Five strictly correlated dipoles in a power-law dot

In the continuous plane, five dipoles have a density ρ ∝ (1 + r²/4)⁻⁵. Pairs at distance d repel with w = 1/d³. V is the least mean repulsion of any plan, a joint distribution of the 5 positions with density ρ.

Bounds on V are rounded outwards (lower ones down, upper ones up), and percentages come from the printed numbers.

A first bound uses only ∫r²ρ = 5·(4/3) = 20/3. As Σ_{i<j} d² = 5Σ|r_i|² − |Σr_i|², the mean d² of the 10 pairs is at most (1/2)·(20/3) ≈ 3.33, and since w is falling and convex in d², V is at least 10 times w at that d²: V ≥ 1.64.

Upper bounds. The mean number N(r) within r is 1, 2, … at r = 0.479, 0.738, 1.01, 1.41. Cut ρ into 2000 thin annuli of equal weight, deal them into 400 equally likely configurations, optimize each one's angles and rotate it at random. Placing dipoles at N(r) = t, 1 + t, 2 + t, … for 0 < t < 1 gives V ≤ 5.58727, the zigzag t, 2 − t, 2 + t, 4 − t, 4 + t gives 5.00141, and annealing the deal gives 4.91172 (4 s).

Lower bounds. Suppose w ≥ g = u(r) + u(r′) + Σ_{l≤L} K_l(r, r′) cos lθ at all radii and mutual angles θ, where each kernel K_l is positive semidefinite. Summed over all pairs and self-pairs, its term is a sum of squared multipole moments, which average at least those of ρ (zero for l > 0). So V ≥ 4∫ρu + ½∬ρρK₀ − ½Σ∫ρK_l(r, r). A semidefinite program finds g in 18 radial splines, and interval arithmetic checks it everywhere, lowering it slightly where needed. Gaps to the best plan are relative to its repulsion:
L | unknowns | V ≥ | gap | time | g at r = r′ = 0.87
0 | 171 | 2.96786 | 40% | 4 s | 0.190
1 | 342 | 4.65214 | 5.3% | 8 s | 0.509 + 0.505 cos θ
2 | 513 | 4.90837 | 0.068% | 12 s | 0.767 + 0.812 cos θ + 0.230 cos 2θ
3 | 684 | 4.90915 | 0.052% | 15 s | 0.776 + 0.824 cos θ + 0.239 cos 2θ + 0.012 cos 3θ
4 | 855 | 4.90919 | 0.052% | 17 s | 0.776 + 0.823 cos θ + 0.239 cos 2θ + 0.011 cos 3θ
Terms of g under 0.0005 in size are left out.

So 4.90919 ≤ V ≤ 4.91172. What follows is uncertified.

The bound's derivative approximates the Kantorovich potential v = δV/δρ; a trap −v would balance the repulsion. The last three columns are averages over the best plan, for a dipole at r and for the count within r:
r | N(r) | ρ | v − v(2.2) | outward force | distance to nearest neighbour | count's variance
0.2 | 0.20 | 1.5 | 6.39 | 4.1 | 0.93 | 0.16
0.36 | 0.60 | 1.4 | 5.57 | 5.9 | 0.91 | 0.24
0.5 | 1.08 | 1.2 | 4.71 | 6.3 | 0.91 | 0.07
0.62 | 1.54 | 1.0 | 3.95 | 6.2 | 0.92 | 0.31
0.74 | 2.01 | 0.84 | 3.24 | 5.7 | 0.95 | 0.43
0.87 | 2.50 | 0.67 | 2.56 | 4.8 | 0.99 | 0.35
1 | 2.95 | 0.52 | 1.99 | 4.0 | 1.0 | 0.07
1.2 | 3.54 | 0.34 | 1.31 | 2.8 | 1.1 | 0.35
1.4 | 3.99 | 0.22 | 0.830 | 2.0 | 1.3 | 0.39
1.7 | 4.43 | 0.10 | 0.375 | 1.1 | 1.5 | 0.29
2.2 | 4.79 | 0.030 | 0 | 0.47 | 1.9 | 0.17

How closely the rounded series for g follow w at r = r′ = 0.87:
θ | w | L = 1 | L = 2 | L = 4
15° | 85.361 | 0.997 | 1.751 | 1.786
30° | 10.949 | 0.946 | 1.585 | 1.608
45° | 3.387 | 0.866 | 1.341 | 1.350
60° | 1.519 | 0.762 | 1.058 | 1.057
75° | 0.841 | 0.640 | 0.778 | 0.774
90° | 0.537 | 0.509 | 0.537 | 0.537
105° | 0.380 | 0.378 | 0.358 | 0.364
120° | 0.292 | 0.257 | 0.246 | 0.256
150° | 0.211 | 0.072 | 0.179 | 0.183
180° | 0.190 | 0.004 | 0.185 | 0.181

Each program's dual is a relaxed pair distribution. In any plan 5 + 2⟨Σ_{i<j} cos lθ⟩ is a mean square, but these distributions need to keep it nonnegative only for l ≤ L:
l | L = 1 | L = 2 | L = 4 | plan
1 | 0.2 | 1.0 | 1.0 | 0.9
2 | −8 | 0.6 | 0.6 | 0.6
3 | 12 | 1.2 | 1.2 | 0.9
4 | 14 | 15 | 15 | 15
5 | −5 | 1.7 | 1.3 | 1.1
6 | 5 | 6 | 5 | 5

Some of the plan's configurations, as radii and angles from the outermost, with their repulsion before rounding:
1.3 at 0°, 1.1 at 91°, 0.97 at 271°, 0.80 at 180°, 0.14 at 13°: repulsion 5.18
1.6 at 0°, 1.1 at 93°, 0.94 at 272°, 0.66 at 180°, 0.25 at 12°: repulsion 5.05
1.6 at 0°, 1.5 at 103°, 0.71 at 281°, 0.67 at 182°, 0.33 at 48°: repulsion 4.93
2.3 at 0°, 1.2 at 101°, 0.83 at 280°, 0.53 at 182°, 0.39 at 24°: repulsion 4.77
2.1 at 0°, 1.5 at 113°, 0.68 at 291°, 0.55 at 184°, 0.45 at 47°: repulsion 4.65